Extending a lower bound as orbitals are added: 4 electrons in 4 orbitals of 2-azetidinone with its O–C2 bond stretched to 2.40 Å

2-azetidinone (C₃H₅NO, SMILES O=C1CCN1, with its heavy atoms numbered from the left), with its O–C2 bond stretched from 1.20 to 2.40 Å. Bond lengths in Å: C2–C3 1.53. We keep 4 electrons in 4 localized RHF/6-31G orbitals, and freeze the other 34. Filled in the mean field: 1 = σ(C2–C3), 2 = sp(C2). Empty: 3 = σ*(C2–C3), 4 = p(O).

Let a_p and b_p remove an up and a down electron from orbital p, and E_pq = a_p†a_q + b_p†b_q. Then H = Σ h_pq E_pq + ½ Σ (pq|rs) (E_pq E_rs − δ_qr E_ps) is defined by these rounded integrals, with h_pq = h_qp and (pq|rs) = (qp|rs) = (rs|pq). Any others are set to zero. That can drop small repulsion integrals, apart from their mean field, which we add to h. With that and the rounding, this H is only a model of the active space. Energies are in millihartree.
h11 = −2206, h22 = −1864, h33 = −1324, h44 = −911, h12 = −144, h13 = −209, h14 = 35, h23 = −54, h24 = −233, h34 = −16
(11|11) = 681, (11|22) = 401, (11|33) = 620, (11|44) = 215, (22|22) = 615, (22|33) = 423, (22|44) = 353, (33|33) = 612, (33|44) = 221, (44|44) = 732
(12|12) = 18, (13|13) = 155, (14|14) = 6, (23|23) = 32, (24|24) = 70, (34|34) = 5
(11|12) = 22, (11|13) = 6, (11|14) = −28, (11|23) = 45, (11|24) = 71, (11|34) = 8, (22|12) = 11, (22|13) = 111, (22|23) = −20, (22|24) = 95, (22|34) = −13, (33|12) = 14, (33|13) = 9, (33|14) = −26, (33|23) = 32, (33|24) = 78, (33|34) = 4, (44|12) = −8, (44|13) = 38, (44|14) = 34, (44|23) = −13, (44|24) = −108, (44|34) = −9
(12|13) = 17, (12|14) = 4, (12|23) = 20, (12|24) = 7, (12|34) = 6, (13|14) = 5, (13|23) = −7, (13|24) = 29, (13|34) = −13, (14|23) = 3, (14|24) = −12, (23|24) = −2, (23|34) = 11, (24|34) = −3

We have numbered the empty orbitals roughly in order of falling occupation, from a preliminary diagonalization of the whole active space. We begin with orbitals 1 to 3, dropping every term of H that has another, and then bring back orbital 4. H, E₀, the operators and the sums over orbitals always refer to the orbitals kept so far.

E₀ is the lowest energy of this finite-basis H for 4 electrons with total spin 0. ⟨H⟩ is linear in the moments γ_pq = ⟨E_pq⟩ and Γ(pq|rs) = ⟨E_pq E_rs⟩ − δ_qr γ_ps, the spin-free one- and two-electron reduced density matrices (RDMs). As H is real, we can take the state to be real, with γ_pq = γ_qp and Γ(pq|rs) = Γ(rs|pq) = Γ(qp|sr). Minimizing ⟨H⟩ over all values of the moments that meet a chosen set of necessary conditions is a semidefinite program, and gives a lower bound (the variational 2-RDM method, or bootstrap).

Our operators are the excitations E_pq, the triplet excitations M_pq = √6 b_p†a_q, the singlet pairs S_pq = b_q a_p + b_p a_q, the triplet pairs T_pq = √6 a_q a_p, the hole pairs S† and T†, and c_p = √2 a_p and c†. The square roots only clear fractions. Averaging a state over all directions of its spin leaves γ and Γ unchanged, so we always do so, for trial states too. Then γ and Γ determine the averages of our operators' products. Normal ordering gives
⟨E_pq†E_rs⟩ = δ_pr γ_qs + Γ(qp|rs)
⟨S_pq†S_rs⟩ = Γ(pr|qs) + Γ(ps|qr)
⟨T_pq†T_rs⟩ = Γ(pr|qs) − Γ(ps|qr)
For holes, add 2δ_pq w_rs + 2δ_rs w_pq − δ_ps w_rq − δ_rq w_ps to each Γ(pq|rs), where w = δ − γ.

The N-representability conditions that we impose are:
- Sum rules, two for the number of electrons and one for the total spin: Σ γ_pp = 4, Σ_r Γ(pq|rr) = 3γ_pq and Σ_r Γ(pr|rq) = 0.
- Box bounds: 0 ≤ γ_pp ≤ 2, 0 ≤ Γ(pp|qq) ≤ 4, and any other γ is within ±1 and Γ within ±2.
- ⟨A†A⟩ ≥ 0 for each single operator A above.
- The square O†O has ⟨O†O⟩ ≥ 0 for every real combination O of the operators in a chosen basis, so that their moment matrix ⟨A†B⟩ is positive semidefinite. It has a block for each type of operator, and the constant 1 counts as type E. Complete blocks give the P (S, T), Q (S†, T†) and G (E, M) conditions. With only two holes, as at the start, Q alone would already be exact.

This H is small enough to diagonalize, so we do that first. To make a trial state, we take the main kets of the exact lowest state, and optimize and round their amplitudes. This trial state, which we don't normalize, gives an upper bound. In its kets, pq creates the singlet pair a_p†b_q† + a_q†b_p†, and pp creates a_p†b_p†.
ψ = 100|11 22⟩ − 9|22 33⟩ − 2|11 33⟩ − |12 33⟩
Its energy is U ≈ −5290.507, and its correlation energy, counted from its first ket, is 14.5. The orbitals hold 1.98, 2.00 and 0.02 electrons. By the gap we mean U minus the lower bound, and by a gain or loss a rise or fall of the lower bound. We also solve with complete blocks beforehand, and use that bound and E₀ to judge our progress and decide when to stop.

We start with these operators in the basis:
Complete blocks: E, M, S, T
The bound is then −5290.915.

At each step we look for single operators or small groups that would rule out the current minimizer, and shortlist them, mainly by cheap estimates that use ψ. We try each candidate by solving again, and keep the one that raises the bound most per operator. Those that we show or work through are picked afterwards: the winner, and a sample that favours large gains and violations. Choices are made before rounding, and ties or very near ties are broken arbitrarily. Gains, losses and computed bounds follow from the rounded gaps, so a very small gain or loss shows as zero. Moments, matrix entries, weights and other diagnostics are each rounded from unrounded values, so they can disagree in the last digits, or show as zero when small. Numbers are computed in floating point unless they are called proved. Proved bounds are rounded outwards, and the windows between them come from the printed numbers, as do percentages. By the minimizer we mean the optimal moments, taken near their analytic centre if they aren't unique.

We add nothing here, and accept this gap against the 0.025 that complete blocks would leave. We try removing each operator in turn, and drop 20 that add little. We keep these, with a gap of 0.415:
Block M: all but M33

The sum-of-squares certificate for the conditions that we chose, rounded to rational numbers and verified in exact arithmetic, proves E₀ ≥ −5290.923.

With the trial state, we have proved −5290.923 ≤ E₀ ≤ −5290.506, a window of 0.417, or 2.9% of ψ's correlation energy. Our earlier diagonalization gave E₀ ≈ −5290.532, so the lower bound is off by 0.391 and the upper by 0.026.

Now bring back orbital 4, p(O). That can lower E₀, so the last lower bound need not hold.

As before, we first diagonalize H, solve with complete blocks, and make a trial state:
ψ = 200|11 22⟩ − 17|22 33⟩ − 13|11 44⟩ − 7|11 24⟩ − 4|11 33⟩ − 4|13 24⟩ − 3|12 44⟩ − 2|12 33⟩ − |13 44⟩
Its energy is U ≈ −5297.233, and its correlation energy, counted from its first ket, is 21. The orbitals hold 1.98, 1.99, 0.02 and 0.01 electrons.

With the basis that we have, the bound is −7784.

The dual solution is a certificate: it writes ⟨H⟩ as the bound plus nonnegative terms, such as weighted squares. A term's slack is its value in ψ, so the slacks add up to the gap and show where the bound, or ψ, falls short. In a tight certificate, an operator's square can therefore have a large weight only if the operator nearly annihilates ψ. A certificate's split into squares isn't unique, so squares that we quote in different places can come from different splits.

No operator in the basis acts on the new orbital yet. So for as long as box bounds account for over 30% of the gap, we try whole classes of operators that do, and keep the class that gains most per operator if it closes at least a fifth of the gap. The gap is 2487.
Terms with most slack, taking at most one from each block: 385(2 − Γ(24|44)) has 769; 93(2 + Γ(14|44)) has 186.
The off-diagonal moments that lower the minimizer's energy most, relative to ψ, are Γ(24|44) = 2 (0.00 in ψ; coefficient −216 in ⟨H⟩, counting every term with this moment), Γ(22|24) = −2 (−0.07 in ψ; coefficient 190 in ⟨H⟩), Γ(24|33) = −2 (0.00 in ψ; coefficient 156 in ⟨H⟩) and Γ(13|44) = −2.00 (0.00 in ψ; coefficient 76 in ⟨H⟩).
add | gain
E14, E24, E34 | 323
E14, E24, E34, E41, E42, E43, E44 | 1204
E41, E42, E43 | 211
M14, M24, M34 | 1309
M14, M24, M34, M41, M42, M43, M44 | 2435
M41, M42, M43 | 982
S14, S24, S34, S44 | 1395
S14†, S24†, S34†, S44† | 661
T14, T24, T34 | 24
T14†, T24†, T34† | 23
We keep M14, M24 and M34.

The gap is 1178.
Terms with most slack: 142(2 + Γ(11|24)) has 265; the square of M34 − 0.55 M32 + 0.33 M31 − 0.33 M13 + … with weight 87 has 222; 111(2 − Γ(24|44)) has 221.
Off the diagonal, the energy is lowered most by Γ(24|44) = 2 (0.00 in ψ; coefficient −216 in ⟨H⟩), Γ(24|33) = −1.76 (0.00 in ψ; coefficient 156 in ⟨H⟩) and Γ(11|24) = −2 (−0.13 in ψ; coefficient 142 in ⟨H⟩).
add | gain
E14, E24, E34 | 23
E14, E24, E34, E41, E42, E43, E44 | 784
E41, E42, E43 | 15
M41, M42, M43 | 1019
M41, M42, M43, M44 | 1126
S14, S24, S34, S44 | 898
S14†, S24†, S34†, S44† | 668
T14, T24, T34 | 23
T14†, T24†, T34† | 31
We keep M41, M42 and M43.

The gap is 159.0.
add | gain
E14, E24, E34 | 51.1
E14, E24, E34, E41, E42, E43, E44 | 103.2
E41, E42, E43 | 28.2
M44 | 107.5
S14, S24, S34, S44 | 123.1
S14†, S24†, S34†, S44† | 69.0
T14, T24, T34 | 52.0
T14†, T24†, T34† | 30.0
We keep M44, which flips the spin in p(O).

If a square averages to −v at the minimizer, forcing it up to zero should raise the bound by about kv²/2, where k is its stiffness. A new operator often gains more than that, since it allows other squares too. One extra solve gives the stiffness of every square: 1/k = gᵀ(∇²Φ)⁻¹g, where g is the gradient of that average with respect to the independent moments, and Φ = −μ Σ log det is the interior-point solver's barrier, summed over the blocks and scalar inequalities, at the central path's point with μ = gap/200.

Step 1. The gap is 51.5. We try 22 candidates, and show 8.
(a) The minimizer has γ33 = 0.20 (0.02 in ψ) and γ12 = 0.08 (0.00 in ψ; coefficient −288 in ⟨H⟩). For A = T13† and B = T23†,
⟨A†A⟩ = 6 − 3γ11 − 3γ33 + Γ(11|33) − Γ(13|31) = 0
⟨A†B⟩ = −3γ12 + Γ(12|33) − Γ(13|32) = −0.53, ⟨B†B⟩ = 6 − 3γ22 − 3γ33 + Γ(22|33) − Γ(23|32) = 0.40
So O = A + 0.7B has ⟨O†O⟩ = −0.55, against 0.011 in ψ.
Adding T13† and T23† would give the enlarged matrix the lowest eigenvalue −0.37, whose eigenvector's square has stiffness 34, which suggests a gain of 2.3. They gain 10.2.
(b) The minimizer has Γ(24|44) = 0.17 (0.00 in ψ; coefficient −216 in ⟨H⟩), Γ(22|44) = 0.11, Γ(24|42) = 0.11 and Γ(44|44) = 0. For O = S44 − 0.7 S24,
⟨O†O⟩ = 2Γ(44|44) + 0.49[Γ(22|44) + Γ(24|42)] − 2.8Γ(24|44) = 0.00 + 0.11 − 0.48 = −0.37, against 0.009 in ψ.
Adding S24 and S44 would give eigenvalue −0.25 and stiffness 130, so we expect 4.1. They gain 18.0.
(c) The minimizer has Γ(24|42) = 0.114 (0.00 in ψ; coefficient 70 in ⟨H⟩), Γ(14|22) = 0.41 (0.00 in ψ; coefficient 0 in ⟨H⟩), Γ(11|22) = 3.34, Γ(12|21) = −1.65, Γ(12|24) = −0.16 and Γ(22|44) = 0.114. For O = T24 + 0.1 T12,
⟨O†O⟩ = [Γ(22|44) − Γ(24|42)] + 0.01[Γ(11|22) − Γ(12|21)] + 0.2[Γ(12|24) − Γ(14|22)] = 0.000 + 0.050 − 0.114 = −0.064, against 0.061 in ψ.
Adding T12 and T24 would give eigenvalue −0.063 and stiffness 890, so we expect 1.8. They gain 3.1.
Gains from other candidates: E21, E33 and E44 → 7.0; S22 and S44 → 12.3; S11†, S22† and S33† → 7.3; T14 and T24 → 10.2; T24 and T34 → 7.9.
We keep S24 and S44. Since S44 takes an electron from the nearly empty p(O), it nearly annihilates ψ, and its square averages to only 0.019 there. The new certificate has S44 in the square of S44 − 0.94 S24, with weight 128.

Step 2. The gap is 33.5. We try 22 candidates, and show 10.
Slack in each block or other part of the certificate, leaving out any that rounds to zero: box bounds 0.1, single operators 1.2, M 31.2, S 1.0.
(a) The minimizer has Γ(13|24) = −0.62 (−0.08 in ψ; coefficient 58 in ⟨H⟩), γ22 = 1.92, γ33 = 0.06, Γ(13|31) = 0 and Γ(24|42) = 0.03. For O = E13 + 0.3 E42,
⟨O†O⟩ = [γ33 + Γ(13|31)] + 0.09[γ22 + Γ(24|42)] + 0.6Γ(13|24) = 0.060 + 0.176 − 0.372 = −0.136, against 0.15 in ψ.
Adding E13 and E42 would give eigenvalue −0.12 and stiffness 440, so we expect 3.2. They gain 4.3.
(b) The minimizer has γ44 = 0.08 (0.01 in ψ) and Γ(12|34) = −0.06 (0.00 in ψ; coefficient 12 in ⟨H⟩). For A = T13† and B = T24†,
⟨A†A⟩ = 6 − 3γ11 − 3γ33 + Γ(11|33) − Γ(13|31) = 0
⟨A†B⟩ = Γ(12|34) − Γ(14|32) = −0.09, ⟨B†B⟩ = 6 − 3γ22 − 3γ44 + Γ(22|44) − Γ(24|42) = 0
So O = A + B has ⟨O†O⟩ = −0.18, against 0.004 in ψ.
Adding T13† and T24† would give eigenvalue −0.092 and stiffness 500, so we expect 2.1. They gain 2.7.
(c) The minimizer has γ11 = 1.94, Γ(13|13) = −0.31 and Γ(13|42) = −0.04. For O = E13 + 0.3 E42 + 0.2 E31,
⟨O†O⟩ = [γ33 + Γ(13|31)] + 0.09[γ22 + Γ(24|42)] + 0.04[γ11 + Γ(13|31)] + 0.6Γ(13|24) + 0.4Γ(13|13) + 0.12Γ(13|42) = 0.060 + 0.176 + 0.078 − 0.372 − 0.124 − 0.005 = −0.187, against 0.16 in ψ.
Adding E13, E31 and E42 would give eigenvalue −0.17 and stiffness 440, so we expect 6.4. They gain 13.1.
Gains from other candidates: E13, E24 and E42 → 8.6; E24, E31 and E42 → 3.4; S11, S22 and S33 → 3.1; S13 → 3.0; S23 → 0.5; T13 and T24 → 2.7; T13†, T24† and T34† → 3.6.
We keep E13, E31 and E42.

Step 3. The gap is 20.41. We try 28 candidates, and show 7.
Slack by part: single operators 0.5, E 3.6, M 15.3, S 1.0.
Terms with most slack: the square of M24 − 0.42 M12 + 0.36 M21 + 0.36 M34 + … with weight 40 has 6; the square of E13 + 0.15 E31 + 0.07 E42 with weight 317 has 3.6.
(a) The minimizer has Γ(24|24) = −0.29 (−0.13 in ψ; coefficient 70 in ⟨H⟩) and Γ(13|42) = −0.018 (0.012 in ψ; coefficient 58 in ⟨H⟩). For A = E13, B = E24, C = E31 and D = E42,
⟨A†A⟩ = γ33 + Γ(13|31) = 0.054
⟨A†B⟩ = Γ(13|42) = −0.018, ⟨B†B⟩ = γ44 + Γ(24|42) = 0.074
⟨A†C⟩ = Γ(13|13) = −0.29, ⟨B†C⟩ = Γ(13|24) = −0.14, ⟨C†C⟩ = γ11 + Γ(13|31) = 1.95
⟨A†D⟩ = Γ(13|24) = −0.14, ⟨B†D⟩ = Γ(24|24) = −0.29, ⟨C†D⟩ = Γ(13|42) = −0.02, ⟨D†D⟩ = γ22 + Γ(24|42) = 1.95
So O = A + 0.8B + 0.2C + 0.2D has ⟨O†O⟩ = −0.083, against 0.043 in ψ.
Adding E24 would give eigenvalue −0.048 and stiffness 1600, so we expect 1.8. It gains 3.26.
(b) The minimizer has Γ(24|24) = −0.29 (−0.13 in ψ; coefficient 70 in ⟨H⟩), Γ(22|22) = 1.90 and Γ(44|44) = 0.009. For O = S44 + 0.1 S22,
⟨O†O⟩ = 2Γ(44|44) + 0.02Γ(22|22) + 0.4Γ(24|24) = 0.018 + 0.038 − 0.116 = −0.060, against 0.0071 in ψ.
Adding S22 would give eigenvalue −0.069 and stiffness 1900, so we expect 4.5. It gains 5.69.
Gains from other candidates: E12 → 0.52; S23 → 0.27; S34 → 0.36; S11† and S33† → 1.81; S11†, S33† and S34† → 2.43.
We keep S22, which takes a singlet pair from sp(C2). To see why S44 and S22 go together, note that S44|11 44⟩ = S22|11 22⟩. These kets have amplitudes −13 and 200 in ψ, so they cancel in S44 + 0.065 S22. Its square averages to 0.0021 in ψ, against 0.019 for S44 alone. The new certificate has S22 in the square of S44 − 0.45 S24 + 0.08 S22, with weight 180, and its cross terms with S22 supply 57 of the coefficient 70 of Γ(24|24) in ⟨H⟩.

Step 4. The gap is 14.72. We try 26 candidates, and show 9.
Slack by part: single operators 0.6, E 2.4, M 10.5, S 1.2.
(a) The minimizer has Γ(13|24) = −0.16 (−0.08 in ψ; coefficient 58 in ⟨H⟩) and Γ(13|42) = −0.018 (0.012 in ψ; coefficient 58 in ⟨H⟩). For A = E13, B = E24, C = E31 and D = E42,
⟨A†A⟩ = γ33 + Γ(13|31) = 0.042
⟨A†B⟩ = Γ(13|42) = −0.018, ⟨B†B⟩ = γ44 + Γ(24|42) = 0.072
⟨A†C⟩ = Γ(13|13) = −0.24, ⟨B†C⟩ = Γ(13|24) = −0.16, ⟨C†C⟩ = γ11 + Γ(13|31) = 1.97
⟨A†D⟩ = Γ(13|24) = −0.16, ⟨B†D⟩ = Γ(24|24) = −0.23, ⟨C†D⟩ = Γ(13|42) = −0.02, ⟨D†D⟩ = γ22 + Γ(24|42) = 1.96
So O = A + 0.7B + 0.2C + 0.2D has ⟨O†O⟩ = −0.062, against 0.047 in ψ.
Adding E24 would give eigenvalue −0.040 and stiffness 1800, so we expect 1.4. It gains 2.81.
(b) The minimizer has Γ(12|44) = 0.050 (0.00 in ψ; coefficient −16 in ⟨H⟩), Γ(24|44) = 0.020 (0.005 in ψ; coefficient −216 in ⟨H⟩), Γ(14|44) = −0.018 (−0.001 in ψ; coefficient 68 in ⟨H⟩), Γ(11|44) = 0.081, Γ(14|41) = −0.043, Γ(14|42) = −0.030, Γ(22|44) = 0.015, Γ(24|42) = 0.015 and Γ(44|44) = 0.027. For O = S24 − 0.9 S14 − 0.9 S44,
⟨O†O⟩ = [Γ(22|44) + Γ(24|42)] + 0.81[Γ(11|44) + Γ(14|41)] + 1.62Γ(44|44) − 1.8[Γ(12|44) + Γ(14|42)] − 3.6Γ(24|44) + 3.24Γ(14|44) = 0.030 + 0.031 + 0.044 − 0.036 − 0.072 − 0.058 = −0.061, against 0.0089 in ψ.
Adding S14 would give eigenvalue −0.026 and stiffness 5900, so we expect 2.0. It gains 3.13.
Gains from other candidates: E14 → 1.06; S11 → 0.42; S11 and S33 → 3.00; S12 and S33 → 2.92; S33 → 0.83; T14 and T24 → 2.26; T13† and T23† → 2.26.
We keep S14, which takes a singlet pair from σ(C2–C3) and p(O). Since S14 takes an electron from the nearly empty p(O), it nearly annihilates ψ, and its square averages to only 0.012 there. The new certificate has S14 in the square of S44 − 0.52 S24 + 0.25 S14 + 0.07 S22, with weight 218.

Step 5. The gap is 11.59. We try 25 candidates.
Terms with most slack: the square of M12 + 0.37 M22 − 0.35 M13 + 0.25 M14 + … with weight 60 has 3.5; the square of E13 + 0.12 E31 + 0.07 E42 with weight 381 has 1.8; the square of S44 − 0.52 S24 + 0.25 S14 + 0.07 S22 with weight 218 has 0.8.
As a check, we then solve for each operator not yet in block E, with these gains: the constant → 0.05; E11 → 0.06; E12 → 0.34; E14 → 0.33; E21 → 0.03; E22 → 0.03; E23 → 0.00; E24 → 1.88; E32 → 0.04; E33 → 0.00; E34 → 0.01; E41 → 0.31; E43 → 0.01; E44 → 0.13.
And for each not yet in block S: S11 → 0.08; S12 → 0.48; S13 → 0.12; S23 → 0.10; S33 → 0.23; S34 → 0.01.
The best of these is also the best of our candidates. We keep E24, which moves an electron from p(O) to sp(C2).

Step 6. The gap is 9.71. We try 24 candidates, and show 6.
add | lowest eigenvector of the enlarged matrix | eigenvalue −v | eigenvector's square in ψ | k | kv²/2 | gain
E12 | 0.9 E13 − 0.3 E12 + 0.1 E31 + 0.07 E24 + … | −0.0039 | 0.0037 | 11000 | 0.08 | 0.29
S11, S12, S33 | 0.7 S33 + 0.7 S44 + 0.1 S22 + 0.1 S11 + … | −0.083 | 0.023 | 900 | 3.1 | 2.31
S11, S33 | 0.8 S33 + 0.6 S44 + 0.1 S11 + 0.1 S22 + … | −0.071 | 0.022 | 890 | 2.2 | 1.44
S12 | S44 + 0.2 S24 + 0.1 S22 − 0.09 S12 + … | −0.015 | 0.014 | 3100 | 0.35 | 0.62
S13 | 0.7 S13 + 0.6 S44 + 0.4 S24 + 0.1 S14 + … | −0.0023 | 0.0057 | 4800 | 0.01 | 0.01
S23 | 0.8 S44 − 0.5 S23 + 0.3 S24 + 0.1 S22 + … | −0.0067 | 0.011 | 1800 | 0.04 | 0.08
We keep S11, S12 and S33. Note that S33|22 33⟩ = S11|11 22⟩. These kets have amplitudes −17 and 200 in ψ, so they cancel in S33 + 0.085 S11. Its square averages to 0.0026 in ψ, against 0.031 for S33 alone. The new certificate has S11 in the square of S33 + 0.26 S44 − 0.12 S14 + 0.11 S11 + …, with weight 84, and its cross terms with S11 supply 38 of the coefficient 155 of Γ(13|13) in ⟨H⟩.

Step 7. The gap is 7.40. We try 22 candidates, and show 8.
Slack by part: single operators 0.5, E 0.8, M 4.7, S 1.4.
Terms with most slack: the square of M12 − 0.49 M13 + 0.46 M22 − 0.41 M21 + … with weight 42 has 2.1; the square of S44 + 0.84 S33 + 0.13 S22 + 0.1 S11 + … with weight 68 has 1.1; the square of E13 + 0.14 E24 + 0.11 E31 + 0.06 E42 with weight 338 has 0.8.
add | eigenvector | −v | in ψ | k | kv²/2 | gain
E11, E22, E33, E44 | 0.5 E22 − 0.5 E11 + 0.4 E13 − 0.4 E33 + … | −0.021 | 0.0036 | 6600 | 1.5 | 3.06
E23 | 0.9 E13 − 0.4 E23 + 0.1 E31 + 0.1 E24 + … | −0.0017 | 0.0030 | 23000 | 0.03 | 0.14
S13 | 0.8 S13 + 0.4 S24 + 0.4 S44 + 0.3 S14 + … | −0.0064 | 0.0058 | 11000 | 0.23 | 0.34
S34 | 0.7 S34 − 0.6 S44 + 0.3 S33 − 0.1 S24 + … | −0.015 | 0.0078 | 4900 | 0.55 | 0.71
S11†, S22†, S33† | 0.9 S11† + 0.4 S22† + 0.1 S33† | −0.030 | 0.0057 | 3300 | 1.5 | 1.43
S11†, S22†, S33†, S44† | 0.8 S11† + 0.6 S22† + 0.1 S33† + 0.07 S44† | −0.044 | 0.0072 | 2100 | 2.0 | 1.77
S11†, S23†, S33† | S11† + 0.3 S23† + 0.1 S33† | −0.026 | 0.0028 | 5100 | 1.7 | 1.55
T12†, T13†, T14†, T23† | 0.8 T13† + 0.4 T12† + 0.3 T23† + 0.3 T14† | −0.032 | 0.0043 | 2000 | 1.0 | 1.53
We keep E11, E22, E33 and E44. The sum E22 + E44 counts the electrons in sp(C2) and p(O) together, and that number fluctuates much less than its parts: its variance is 0.0022 in ψ, against 0.023 for E22 alone. The new certificate has E22 in the square of E11 − 0.98 E22 − 0.88 E44 − 0.85 E13 − 0.07 E31 + …, with weight 79, and its cross terms with E22 supply 143 of the coefficient 222 of Γ(13|22) in ⟨H⟩.

With 22 operators added, the gap is 4.34. We stop here to keep the program small. We try removing each operator in turn, but drop none.

The sum-of-squares certificate for the conditions that we chose, rounded to rational numbers and verified in exact arithmetic, proves E₀ ≥ −5301.58. These are some of its main squares:
weight | operator | slack
416 | E13 + 0.16 E22 − 0.16 E11 − 0.1 E33 + … | 0.41
169 | S44 − 0.4 S24 + 0.16 S14 + 0.06 S22 + … | 0.20
101 | S33 − 0.14 S14 + 0.1 S11 + 0.05 S22 + … | 0.49
69 | E11 − 0.98 E22 − 0.97 E44 + 0.8 E33 + … | 0.59
64 | M13 − 0.3 M12 − 0.21 M14 + 0.19 M23 + … | 0.69
The sum E11 + E33 counts the electrons in σ(C2–C3) and σ*(C2–C3) together, and that number fluctuates much less than its parts: its variance is 0.0022 in ψ, against 0.030 for E11 alone.

With the trial state, we have proved −5301.58 ≤ E₀ ≤ −5297.23, a window of 4.35, or 21% of ψ's correlation energy. Our earlier diagonalization gave E₀ ≈ −5297.67, so the lower bound is off by 3.91 and the upper by 0.44.

Here is a summary, with the gaps that complete blocks would leave, alone and with the T1 and T2 conditions (⟨O†O + OO†⟩ ≥ 0 for every cubic O):
orbitals | operators kept | gap | with P, Q and G | with T1 and T2 too
3 | 8 | 0.415 | 0.025 | 0.025
4 | 30 | 4.34 | 1.052 | 0.435